Sturmian bounds for He₂H₃⁶⁺ as a piece of the triangular lattice

Nuclei 1–5, of charges 1, 1, 2, 1, 2, are fixed in the xy plane at (0,1), (1,0), (1,2), (2,1) and (4,1), with x in units of 0.4 and y in units of 0.4√3. An electron in ℝ³, at distances r₁, …, r₅ from them, has H = −½Δ − 1/r₁ − 1/r₂ − 2/r₃ − 1/r₄ − 2/r₅ in atomic units. We enclose its ground energy E.

Bounds are rounded outwards (lower ones down, upper ones up), and the ratios Mv/v up for E's lower bound and down for its upper one. Gaps and percentages of −E come from the printed bounds.

The point group is Cs, and no two sites are equivalent. The table gives the distances Rᵢⱼ, the potential of the other charges Zⱼ, and ⟨H⟩ (rounded up) in each nucleus's own 1s orbital. Distances, overlaps and matrices are shown rounded, but used unrounded.
site | to 1 | to 2 | to 3 | to 4 | to 5 | Σ Zⱼ/Rᵢⱼ | 1s energy
1 | 0 | 0.8 | 0.8 | 0.8 | 1.6 | 6.25 | −4.80
2 | 0.8 | 0 | 1.39 | 0.8 | 1.39 | 5.39 | −4.54
3 | 0.8 | 1.39 | 0 | 0.8 | 1.39 | 4.67 | −6.36
4 | 0.8 | 0.8 | 0.8 | 0 | 0.8 | 7.50 | −5.27
5 | 1.6 | 1.39 | 1.39 | 0.8 | 0 | 4.04 | −5.87
Site 3 gives E ≤ −6.36, and merging all 7 units of charge gives E ≥ −24.5.

In the inner product of −½Δ + k²/2, k/rᵢ = Σₙ Pᵢₙ/n, where Pᵢₙ projects on the n² Sturmians of shell n about site i (hydrogen orbitals, all with exponent k). So H ≥ −k²/2 exactly when K = Σ ZᵢPᵢₙ/n is at most k (Birman–Schwinger). Past shell N, replacing 1/n by 1/(N+1) raises K and gives a lower bound on E, while replacing it by 0 gives an upper bound. As Σₙ Pᵢₙ = 1, either leaves a finite matrix.

For N = 1, K ≤ 3.5 + ½Σ ZᵢPᵢ₁, and that sum's nonzero eigenvalues are those of Mᵢⱼ = S(Rᵢⱼ)Zⱼ, with the overlap S(R) = (1+kR)e^(−kR). For a positive v, the top one lies between the least and greatest (Mv)ᵢ/vᵢ (Collatz–Wielandt). At k = 4.6, S(0.8) = 0.118, S(1.39) = 0.013 and S(1.6) = 0.0053. Here are M and a v:
M | 1 | 2 | 3 | 4 | 5 | v | Mv/v
1 | 1 | 0.118 | 0.236 | 0.118 | 0.011 | 1 | 1.730
2 | 0.118 | 1 | 0.025 | 0.118 | 0.025 | 1 | 1.337
3 | 0.118 | 0.013 | 2 | 0.118 | 0.025 | 2 | 2.150
4 | 0.118 | 0.118 | 0.236 | 1 | 0.236 | 1 | 2.181
5 | 0.005 | 0.013 | 0.025 | 0.118 | 2 | 2 | 2.094
So K ≤ 3.5 + 2.181/2 ≤ 4.6, and E ≥ −10.58.
For the upper bound, K ≥ Σ ZᵢPᵢ₁. At k = 2.75, S(0.8) = 0.355, S(1.39) = 0.106 and S(1.6) = 0.066. Here are M and a v:
M | 1 | 2 | 3 | 4 | 5 | v | Mv/v
1 | 1 | 0.355 | 0.709 | 0.355 | 0.133 | 5 | 2.931
2 | 0.355 | 1 | 0.213 | 0.355 | 0.213 | 4 | 2.755
3 | 0.355 | 0.106 | 2 | 0.355 | 0.213 | 7 | 2.851
4 | 0.355 | 0.355 | 0.709 | 1 | 0.709 | 7 | 2.772
5 | 0.066 | 0.106 | 0.213 | 0.355 | 2 | 6 | 2.788
So K reaches 2.755 ≥ 2.75, and E ≤ −3.78125.

More shells, with k tuned, give these bounds in interval arithmetic. Only functions invariant under Cs are needed, as the ground state is positive.
N | functions | tail 7/(N+1) | lower | upper | gap/(−E) | time
1 | 5 | 7/2 | −10.4 | −3.8 | 90% | 60 ms
2 | 20 | 7/3 | −7.89 | −5.73 | 30% | 40 ms
3 | 50 | 7/4 | −7.47 | −6.87 | 8.2% | 50 ms
4 | 100 | 7/5 | −7.39 | −7.19 | 2.7% | 60 ms
6 | 280 | 1 | −7.341 | −7.284 | 0.78% | 0.1 s
8 | 600 | 7/9 | −7.330 | −7.303 | 0.37% | 0.6 s
12 | 1820 | 7/13 | −7.3231 | −7.3137 | 0.13% | 6.6 s
From N = 8 to 12 the gap falls like N^−2.6. The upper bound passes site 3's −6.36 by N = 3. An uncertified Ritz calculation in 269 Gaussians gives −7.3194.

A cut only misprices the weight beyond it. Here, uncertified, are the N = 12 trial state's weights ⟨Pᵢₙ⟩ in percent, the Gaussians' ⟨1/rᵢ⟩ = −∂E/∂Zᵢ, and the same derivative of the N = 2 lower bound.
site | n=1 | 2 | 3 | 4 | 5 | n>5 | ⟨1/rᵢ⟩ | at N=2
1 | 20.6 | 41.2 | 27.2 | 5.7 | 2.1 | 3.2 | 1.33 | 1.48
2 | 8.8 | 29.1 | 37.8 | 16.0 | 2.9 | 5.4 | 1.04 | 1.19
3 | 39.6 | 34.0 | 19.1 | 4.6 | 1.1 | 1.6 | 1.64 | 2.25
4 | 46.8 | 38.7 | 10.1 | 1.9 | 0.9 | 1.6 | 1.78 | 1.79
5 | 15.8 | 24.6 | 31.5 | 18.6 | 4.5 | 5.0 | 1.14 | 1.53
So ⟨−½Δ⟩ ≈ −7.319 + 1.33 + 1.04 + 2×1.64 + 1.78 + 2×1.14 ≈ 2.4. Cutting only some sites from 8 shells to 2 drops the lower bound from −7.330 to −7.543 for {5} (2.9% of −E), −7.414 for {2} (1.1%), −7.391 for {3} (0.83%), −7.374 for {1} (0.60%) and −7.350 for {4} (0.27%).

Multiplying every length by t, at N = 8, with the nuclear repulsion U ≥ 18.27/t:
t | E | gap/(−E) | E + U at least
0.25 | [−15.9083, −15.8984] | 0.062% | 57.1
0.5 | [−11.304, −11.289] | 0.13% | 25.2
0.75 | [−8.852, −8.831] | 0.24% | 15.5
1 | [−7.330, −7.303] | 0.37% | 10.9
1.25 | [−6.296, −6.259] | 0.59% | 8.32
1.5 | [−5.553, −5.502] | 0.93% | 6.62
2 | [−4.59, −4.48] | 2.5% | 4.54
E rises with t (Lieb–Simon), so each row's lower bound holds out to the next, starting from −24.5 at t = 0. That keeps E + U above He⁺'s −2 for all t ≤ 2.